LiHe⁴⁺ at a bond length of 2.5, 4fδ state: a lower bound for an excited state, by cutting at its nodes

An electron moves around two fixed nuclei on the z axis: A, of charge 3, at z = −1.25, and B, of charge 2, at z = 1.25. Its distances are a from A and b from B. In atomic units, without the constant Coulomb energy between A and B,
  H = −∇²/2 + V, with V = −3/a − 2/b.
Use the prolate spheroidal coordinates λ = 2(a + b)/5 and μ = 2(a − b)/5, and let p = λ² − μ², so that λ ≥ 1, −1 ≤ μ ≤ 1 and V = 4μ/(5p) − 4λ/p. The eigenfunctions with angular momentum 2 about the axis can be taken to be (x + iy)² times a function of λ times a function of μ. E is the energy of the one with no nodes in λ and one node in μ, named here by its united-atom limit. Numerically, E ≈ −0.767088 (computed). The task is to prove E ≥ −0.769 without a basis set.

With the factor (x + iy)² taken out, 3.125p(H + 0.769) acts as the sum of
  L = −(λ² − 1)∂²/∂λ² − 6λ∂/∂λ + 2.403125λ² − 12.5λ and
  M = −(1 − μ²)∂²/∂μ² + 6μ∂/∂μ + 2.5μ − 2.403125μ².
Let F be L's eigenvalue with no nodes, and G be M's with one node. If −0.769 is replaced by a higher energy, F + G falls, because p > 0, and it vanishes at E. So the claim is that F + G ≥ 0. Numerically F ≈ −5.1624 and G ≈ 5.2034, so the two lower bounds can afford to lose 0.0410 between them.

To bound an eigenvalue with n nodes, cut the range at any n points. Vanishing there is n conditions, so by the min–max principle the eigenvalue is at least the lowest of the pieces' own lowest eigenvalues, for functions that vanish at the cuts. Nothing is lost if the cuts are at the true nodes. By Barta's inequality, a piece's lowest eigenvalue is at least the infimum of w = Lφ/φ, or Mφ/φ, for any smooth φ that is positive inside it. Take φ to be exp(−S) times a factor that vanishes at the cuts, with separate coefficients in S on each piece. Each round works on one variable, and first tries moving its cuts, if any are free to move. If there are none, or that wins back too little of the loss, it adds a term instead. The terms to try are drawn at random from a short list, with some constants sized from the computed mean of λ. They are judged by the total over the pieces, since moving the cuts can share out a gain. Optimized values are only computed. The losses come from the printed numbers, as does the final percentage, which is rounded up.

λ needs no cut.
On λ ≥ 1, with φ = exp(−αλ),
  w = −α²(λ² − 1) + (6α − 12.5)λ + 2.403125λ².
The best choice is α ≈ 1.217, for which inf w ≈ −5.84.

First cut μ at the node of the united atom's spherical harmonic, μ = 0.
On −1 ≤ μ ≤ 0, with φ = −μ exp(−αμ),
  w = 2α(1 − μ²)/μ + 6 − α²(1 − μ²) + (2.5 − 6α)μ − 2.403125μ².
The best choice is α ≈ 0.000, for which inf w ≈ 1.1.
On 0 ≤ μ ≤ 1, with φ = μ exp(−αμ),
  w = 2α(1 − μ²)/μ + 6 − α²(1 − μ²) + (2.5 − 6α)μ − 2.403125μ².
The best choice is α ≈ 0.001, for which inf w ≈ 6.1.

Round 1. The bounds lose 0.68 on F and 4.1 on G, so work on G. The lowest piece is −1 ≤ μ ≤ 0. A piece's level rises as it shrinks, so adjust the cut numerically, towards equal bounds. Rounded, the new cut is at μ = −0.1, and inf w on the pieces is 3.58 and 3.73.

Round 2. The bounds lose 0.68 on F and 1.6 on G, so work on G. An attempt to move the cut gains little. The piece whose bound is furthest below its own computed level is −0.1 ≤ μ ≤ 1, where the best S is about 0.304μ, for which w is 6.0, 5.9, 5.4, 4.9 and 4.2 at μ = 0, 0.2, 0.5, 0.7 and 0.9. Try another term in S:
  term | inf w on each piece
  ln(2 − μ) | 4.988, 5.298
  μ⁴ | 4.773, 5.038
  1/(2 + μ) | 4.887, 5.268
  ln(1 + μ²) | 4.833, 5.129
Keep ln(2 − μ), which has the highest total, so that S = αμ + β ln(2 − μ).

Round 3. The bounds lose 0.68 on F and 0.22 on G, so work on F. The best S is about 1.22λ, for which w is −3.10, −5.21, −5.30, 14.95 and 143.29 at λ = 1.1, 2, 3.6, 7.6 and 15.6. Try another term in S:
  term | inf w
  λ³ | not tried, as it would send w to −∞ for large λ
  1/(1 + λ) | −5.271
  ln(1 + λ) | −5.268
  ln(3 + λ) | −5.464
Keep ln(1 + λ), so that S = αλ + β ln(1 + λ).

Round 4. The bounds lose 0.11 on F and 0.22 on G, so work on G. The lowest piece is −1 ≤ μ ≤ −0.1. A piece's level rises as it shrinks, so adjust the cut numerically, towards equal bounds. Rounded, the new cut is at μ = −0.112, and inf w on the pieces is 5.155 and 5.148.

Round 5. The bounds lose 0.11 on F and 0.055 on G, so work on F. The best S is about 1.55λ − 1.23 ln(1 + λ), for which w is −4.61, −5.20, −5.13, −3.45 and 1.12 at λ = 1.1, 2, 3.6, 7.6 and 15.6. Try another term in S:
  term | inf w
  λ³ | not tried, as it would send w to −∞ for large λ
  ln(3 + λ) | −5.1683
  1/λ | −5.2011
Keep ln(3 + λ), so that S = αλ + β ln(1 + λ) + γ ln(3 + λ).

Round 6. The bounds lose 0.0059 on F and 0.055 on G, so work on G. An attempt to move the cut gains little. The piece whose bound is furthest below its own computed level is −0.112 ≤ μ ≤ 1, where the best S is about 0.7238μ + 0.81 ln(2 − μ), for which w is 5.418, 5.294, 5.189, 5.199 and 5.575 at μ = −0.1, 0.2, 0.4, 0.7 and 0.9. Try another term in S:
  term | inf w on each piece
  ln(1 + μ²) | 5.1741, 5.2188
  ln(2 + μ) | 5.1725, 5.2190
  μ³ | 5.1736, 5.2078
  μ⁴ | 5.1723, 5.2190
  μ⁶ | 5.1698, 5.1824
Keep ln(1 + μ²), which has the highest total, so that S = αμ + β ln(2 − μ) + γ ln(1 + μ²).

Round 7. The bounds lose 0.0059 on F and 0.029 on G, so work on G. The lowest piece is −1 ≤ μ ≤ −0.112. A piece's level rises as it shrinks, so adjust the cut numerically, towards equal bounds. Rounded, the new cut is at μ = −0.1138, and inf w on the pieces is 5.1998 and 5.1994.

The bounds are now about −5.1683 and 5.1994, whose sum is safely positive. So it is enough to prove F ≥ −5.18 and G ≥ 5.18. On each piece, try subsets of the terms, and keep the fewest that leave room for rounding. Round their coefficients one at a time, optimizing the rest again. With these rounded coefficients, each piece's inequality is one for a polynomial on an interval, and is proved by Bernstein subdivision:
  λ ≥ 1: φ = exp(−S) with S = 1.49λ − 2.3 ln(1 + λ) + 2 ln(3 + λ) gives w ≥ −5.18
  −1 ≤ μ ≤ −0.1138: φ = (−0.1138 − μ) exp(−S) with S = 1.3μ + 2 ln(2 − μ) + 0.07 ln(1 + μ²) gives w ≥ 5.18
  −0.1138 ≤ μ ≤ 1: φ = (0.1138 + μ) exp(−S) with S = 0.57μ + 0.5 ln(2 − μ) − 0.07 ln(1 + μ²) gives w ≥ 5.18
Hence F + G ≥ 0, and E ≥ −0.769, which is within 0.25% of the computed E.